Bounds on ground-state correlations in the t–J model on the staggered dimer ladder at n = 1/2

Spin-½ electrons move on an infinite one-dimensional lattice with sites A, B, C and D in each cell, and the operators c are projected so that no site is doubly occupied. Each cell's bonds, with the far end's cell offset in brackets, are of three types:
  α (strong legs): A–B, D–C(1), with t = 1, J = 1
  β (weak legs): C–D, B–A(1), with t = 0.7, J = 0.49
  γ (rungs): A–C, B–D, with t = 0.5, J = 0.25
Each site has three bonds.

  H = Σ_bonds [−t T_ij + J(S_i·S_j − (1/4) n_i n_j)],

with T_ij = Σ_σ (c†_iσ c_jσ + h.c.), n_i = n_i↑ + n_i↓ and S_i the spin at i. There are n = 1/2 electrons per site, or 2 per cell, and e is the ground-state energy per site. What can be proved about ⟨S(C0)·S(D0)⟩ and ⟨T(A0,B0)⟩ and about other local means, in any ground state averaged over the translations and point symmetries of H? Sites are named by position, so B1 is site B of cell 1.

Bounds and proved ranges are rounded outwards (lower ends down, upper ends up), and a tiny safety margin can shift even round values. Percentages and ratios come from the printed numbers.

Averaging also over spin rotations changes none of the means bounded here. The state's expectation values (moments) have the given density, and obey four more kinds of constraint. Minimizing and maximizing a mean over all symmetric moments that do so is a semidefinite program, whose dual certifies the range.

Positivity: ⟨O†O⟩ ≥ 0 for every O on one bond, and for all linear combinations of the following. Operators are taken from windows: those of radius 0 to 5, counted in bonds, around the site A0 hold 1, 4, 8, 12, 16 and 20 sites. The largest supplies c_i. That of radius 2 supplies S_i; n_i; c†_i c_j; c_i c_j; ñ_i c_j; S_i c_j; S_i S_j. Here a pair i, j is a bond; ñ_i = n_i − 2/3. Adjoints and all spin components are included. These involve 583 moments and give e ≥ −0.7353.

Energy: a ground state lies below every trial state. Uncorrelated sites, filled at random, have energy −87/1600. A Fermi sea with one fixed spin direction on each site (a net spin of 0.25 per site) gives e ≤ −0.5863. Matrix-product states of bond dimension 16, 40 and 100 give e ≤ −0.6704, −0.6787 and −0.6817. So the moments' energy is held below −0.6817.

Stationarity: ⟨[H, O]⟩ = 0 for every number-conserving O. A search among O of low degree gave six independent equations with no new moments.

Stability: the state is a ground state of H − μN for some chemical potential μ, so ⟨O†[H − μN, O]⟩ ≥ 0. This is imposed for linear combinations of one-site operators from the window of radius 2. Since μ is unknown, they have to conserve N. For Hermitian O it is the sum rule ⟨[O, [H, O]]⟩ ≥ 0:
  O = n(C1) gives 0.5⟨T(A1,C1)⟩ + 0.7⟨T(C1,D1)⟩ + ⟨T(D0,C1)⟩ ≥ 0;
  O = Sᶻ(C1) gives 0.125⟨T(A1,C1)⟩ − (1/6)⟨S(A1)·S(C1)⟩ + 0.175⟨T(C1,D1)⟩ − (49/150)⟨S(C1)·S(D1)⟩ + 0.25⟨T(D0,C1)⟩ − (2/3)⟨S(D0)·S(C1)⟩ ≥ 0.

The table has the proved ranges as constraints are added, and then as some are weakened again.
constraints | ⟨S(C0)·S(D0)⟩ | ⟨T(A0,B0)⟩ | seconds
single bonds and energy | −0.376 to 0.126 | −0.225 to 1.000 | <0.1
positivity and energy | −0.216 to 0.056 | 0.288 to 0.925 | 2
+ stationarity | −0.215 to 0.052 | 0.292 to 0.921 | 2
+ stability | −0.215 to 0.052 | 0.292 to 0.921 | 1
all four, with the mean-field ceiling −0.5863 | −0.280 to 0.085 | 0.049 to 0.992 | 1
no energy ceiling | −0.376 to 0.113 | −0.108 to 0.992 | 1
no energy ceiling and no stability | −0.376 to 0.126 | −0.992 to 0.992 | 1
For ⟨S(C0)·S(D0)⟩, stationarity narrows the range by 1.8%. With no ceiling it is 1.8 times as wide. For ⟨T(A0,B0)⟩, stationarity narrows the range by 1.3%. With no ceiling it is 1.7 times as wide, and there stability cuts 45% of the range.

With all constraints, the proved ranges are these, beside uncertified values.
mean | bonds apart | proved range | best trial state | mean field
⟨T(A0,B0)⟩ | 1 | 0.292 to 0.921 | 0.639 | 0.831
⟨T(C0,D0)⟩ | 1 | 0.165 to 0.841 | 0.492 | 0.357
⟨T(A0,C0)⟩ | 1 | −0.005 to 0.779 | 0.350 | 0.185
⟨T(A0,D0)⟩ | 2 | −0.057 to 0.447 | 0.214 | 0.000
⟨T(A0,A1)⟩ | 2 | −0.122 to 0.502 | 0.227 | 0.000
⟨S(C0)·S(D0)⟩ | 1 | −0.215 to 0.052 | −0.067 | 0.055
⟨S(A0)·S(C0)⟩ | 1 | −0.223 to 0.074 | −0.065 | 0.060
⟨S(A0)·S(B0)⟩ | 1 | −0.208 to 0.022 | −0.077 | 0.019
⟨S(A0)·S(D0)⟩ | 2 | −0.208 to 0.167 | −0.032 | 0.063
⟨S(A0)·S(A1)⟩ | 2 | −0.224 to 0.193 | −0.041 | 0.063
⟨n(C0) n(D0)⟩ | 1 | 0.064 to 0.319 | 0.200 | 0.218
⟨n(A0) n(B0)⟩ | 1 | 0.034 to 0.300 | 0.160 | 0.078
⟨n(A0) n(C0)⟩ | 1 | 0.092 to 0.337 | 0.229 | 0.241
⟨n(A0) n(D0)⟩ | 2 | 0.149 to 0.342 | 0.243 | 0.250
⟨n(A0) n(A1)⟩ | 2 | 0.138 to 0.349 | 0.240 | 0.250

The sign of the spin correlation is left open for ⟨S(C0)·S(D0)⟩, ⟨S(A0)·S(C0)⟩, ⟨S(A0)·S(B0)⟩, ⟨S(A0)·S(D0)⟩ and ⟨S(A0)·S(A1)⟩. The ranges exclude the mean-field value of ⟨S(C0)·S(D0)⟩. The energy itself is known to 8.5% of the 0.6273 gained over the uncorrelated sites: −0.7353 ≤ e ≤ −0.6817.